Weighted clusters for the spin-1/2 Heisenberg model in a field on a bond-depleted simple cubic lattice, J = (0.2, 1, 0.5), h = 1.5

Spins 1/2 sit on an infinite simple cubic lattice with 2/7 of its bonds removed. Its 3D cell has seven sites (A, B1 to B6), and B6(1,1,0) is B6 shifted by (1,1,0) cells. Each cell's 15 bonds form three symmetry classes:
class 1, J₁ = 0.2: B1–B6(1,1,0), B2–B3(−1,0,−1), B4–B5(0,1,1) (making dimers)
class 2, J₂ = 1: A–B1, A–B2(1,0,0), A–B3, A–B4(1,0,0), A–B5, A–B6(1,0,0) (making six-arm stars)
class 3, J₃ = 0.5: B1–B2, B1–B4, B2–B5, B3–B4, B3–B6, B5–B6 (making hexagons)
H = Σ J Sᵢ·Sⱼ − h Σ Sᶻᵢ counts each bond once, with h = 1.5 and ħ = 1. Bound the ground-state energy per site, e.

Bounds are rounded outwards (lower ones down, upper ones up), and the levels in the term-by-term sum down. Gaps and percentages come from the printed numbers.

Let c₁, c₂, c₃ be the means of ⟨S·S⟩ over each class and m(A), m(B) those of ⟨Sᶻ⟩ over each letter's sites. Then e = (3/35)c₁ + (6/7)c₂ + (3/7)c₃ − (3/14)m(A) − (9/7)m(B). Let each bond take the field 0.25 |J| from an A site and (15/22)|J| from a B site. One bond splits by its total Sᶻ, with levels −0.15, 0.05, −19/220, 41/220 in class 1; −0.25 ± √(0.5² + (19/88)²), −19/88, 63/88 in class 2; −0.375, 0.125, −19/88, 41/88 in class 3. Term by term, e ≥ −(3/7) × 0.15 − (6/7) × 0.7947 − (6/7) × 0.375 > −1.0669.

Any state bounds e from above. These repeat a unit along the given cell vectors, perhaps with commuting or disjoint gates on top, so that interval arithmetic can evaluate them on the infinite lattice.
optimized unit | repeated by | e ≤
14 unentangled spins | (1,1,0) (1,0,1) (0,1,1) | −0.6256
seven spins with 15 commuting gates exp(−iθSᶻSᶻ), one a bond, in local axes | (1,0,0) (0,1,0) (0,0,1) | −0.7008
one 14-site cluster | (1,1,1) (1,0,−1) (0,1,0) | −0.7077
one 14-site cluster joined by two 4-site gates | (1,1,1) (1,0,−1) (0,1,0) | −0.7088

For Anderson's cluster bound, spread one cell's total couplings, 0.6 for c₁, 6 for c₂, 3 for c₃, −1.5 for m(A) and −9 for m(B), over the matching terms in a cluster, to make an operator W. Averaged over its symmetry copies, ⟨W⟩ = 7e in the ground state, so e ≥ λ/7 for its lowest eigenvalue λ. The weights can be tuned, and other terms added with weights that cancel over equivalent places, since neither changes that average. These are six of 50 clusters tried with tuned weights, each the best trade-off of bound and simplicity in its size range, except V, picked as a weaker contrast:
I, a class-2 bond with four of its eight neighbours: A, B1, B2, B5, B2(1,0,0), B6(1,1,0)
II, a class-2 bond with six of its eight neighbours: A, B1, B2, B5, B3, B4, B4(1,0,0), B6(1,1,0)
III, a class-2 bond with seven of its eight neighbours and one further site: A, B1, B2, B5, B3, B4, B2(1,0,0), B4(1,0,0), B6(1,1,0), B1(1,0,0)
IV, a class-2 bond with its eight neighbours and one further site: A, B1, B2, B5, B3, B4, B2(1,0,0), B4(1,0,0), B6(1,1,0), B6(1,0,0), B1(1,0,0)
V, a class-1 bond with its six neighbours and four further sites: B1, B6(1,1,0), A, A(0,1,0), B2, B3(1,1,0), B4, B5(1,1,0), B5, B4(1,1,0), A(−1,0,0), A(1,1,0)
VI, a square with eight of its ten neighbours and one further site: A, B1, B2, B5, A(−1,0,0), B4, B3, B6, B2(1,0,0), B6(1,1,0), B4(1,0,0), B6(1,0,0), B1(1,0,0)

The table has certified lower bounds on e, with the number of free weights in brackets. The gap is from a row's best bound to the best trial state's energy, relative to that energy's magnitude, 0.7088.
cluster | sites | bonds by class | equal weights | tuned weights | added pair terms | added three-site terms | gap | seconds
I | 6 | 1+3+2 | −0.8168 | −0.7682 (7) | −0.7681 (15) | −0.7681 (19) | 8.4% | 0.2
II | 8 | 1+4+4 | −0.7697 | −0.7418 (12) | −0.7416 (36) | −0.7414 (87) | 4.6% | 1
III | 10 | 1+5+6 | −0.7393 | −0.7251 (17) | −0.7249 (67) | not run | 2.3% | 1
IV | 11 | 1+6+6 | −0.7351 | −0.7132 (19) | −0.7130 (87) | not run | 0.59% | 3
V | 12 | 1+8+6 | −0.8029 | −0.7948 (9) | −0.7941 (27) | −0.7941 (71) | 12% | 13
VI | 13 | 1+9+8 | −0.7433 | −0.7127 (26) | not run | not run | 0.55% | 6
On VI, tuned weights close 89% of the gap from −0.7433. The 11 sites of IV beat the 12 of V by 0.0811.

Number the sites of II from 1 to 8. Each row's terms share its weight evenly.
for | terms | equal weight | mean in a ground state of that W | tuned weight
c₁ | 2–8 | 0.6 | −0.097 | 0.6
c₂ | 1–2 | 1.5 | −0.320 | 2.3
c₂ | 1–4 | 1.5 | −0.390 | 1.3
c₂ | 1–5 | 1.5 | −0.390 | 1.3
c₂ | 1–7 | 1.5 | −0.304 | 1.1
c₃ | 2–3 | 0.75 | −0.353 | 1
c₃ | 2–6 | 0.75 | −0.353 | 1
c₃ | 3–4 | 0.75 | −0.098 | 0.5
c₃ | 5–6 | 0.75 | −0.098 | 0.5
m(A) | 1 | −1.5 | −0.117 | −1.5
m(B) | 2 | −9/7 | 0.040 | −4.3
m(B) | 3 | −9/7 | 0.283 | −1
m(B) | 4 | −9/7 | 0.310 | −1
m(B) | 5 | −9/7 | 0.310 | −1
m(B) | 6 | −9/7 | 0.283 | −1
m(B) | 7 | −9/7 | 0.416 | −0.3
m(B) | 8 | −9/7 | 0.473 | −0.4
Equal weights let m(B) be 0.040 on site 2 but 0.473 on the equivalent site 8. Tuning gives these two terms the weights −4.3 and −0.40, and both means become 0.427 in a mixture of the tuned W's lowest states. For total Sᶻ = 1, 2, 3, 4, W's lowest levels are −5.0364, −5.1919, −5.1929, −2.8500, and no other sector goes below the least of them. With these rounded weights, interval Cholesky factorization proves W ≥ −5.1930, so e ≥ −0.7419. The table's −0.7418 comes from a separate certificate, with the weights tuned to seven decimals.

The best lower bound is the table's entry for VI with tuned weights, whose certificate isn't printed. So −0.7127 ≤ e ≤ −0.7088, which is 0.0832 to 0.0871 below the unentangled state's −0.6256. Diagonalizing 14 sites with periods (1,1,0) (1,0,1) (0,1,1) gives an uncertified −0.7106.
uncertified mean | optimum of cluster VI | best trial state | difference × coefficient in e
c₁ | 0.1745 | 0.2174 | 0.0037
c₂ | −0.3252 | −0.3271 | −0.0016
c₃ | 0.1740 | 0.2068 | 0.0141
m(A) | −0.2711 | −0.2976 | 0.0057
m(B) | 0.4523 | 0.4663 | −0.0180
The last column adds up to 0.0039, which is cluster VI's gap.

Retuning cluster IV, without added terms, at other values of h gives these bounds, beside some of its uncertified means:
h | e ≥ | m(A) | m(B)
0 | −0.4831 | 0.00 | 0.00
0.5 | −0.5012 | −0.04 | 0.10
1 | −0.5744 | −0.11 | 0.26
2 | −0.8901 | −0.28 | 0.46
2.5 | −1.0691 | −0.27 | 0.46
3.5 | −1.4361 | −0.15 | 0.46
Used as a trial state at another h, the original ground state has energy e + (−(1/7)m(A) − (6/7)m(B))(h − 1.5), which can't be below that row's bound. Since e ≤ −0.7088, h = 2.5 gives (1/7)m(A) + (6/7)m(B) ≤ (−1.0691 + 0.7088)/(−1) ≤ 0.361 and h = 1 gives (1/7)m(A) + (6/7)m(B) ≥ (−0.5744 + 0.7088)/0.5 ≥ 0.268.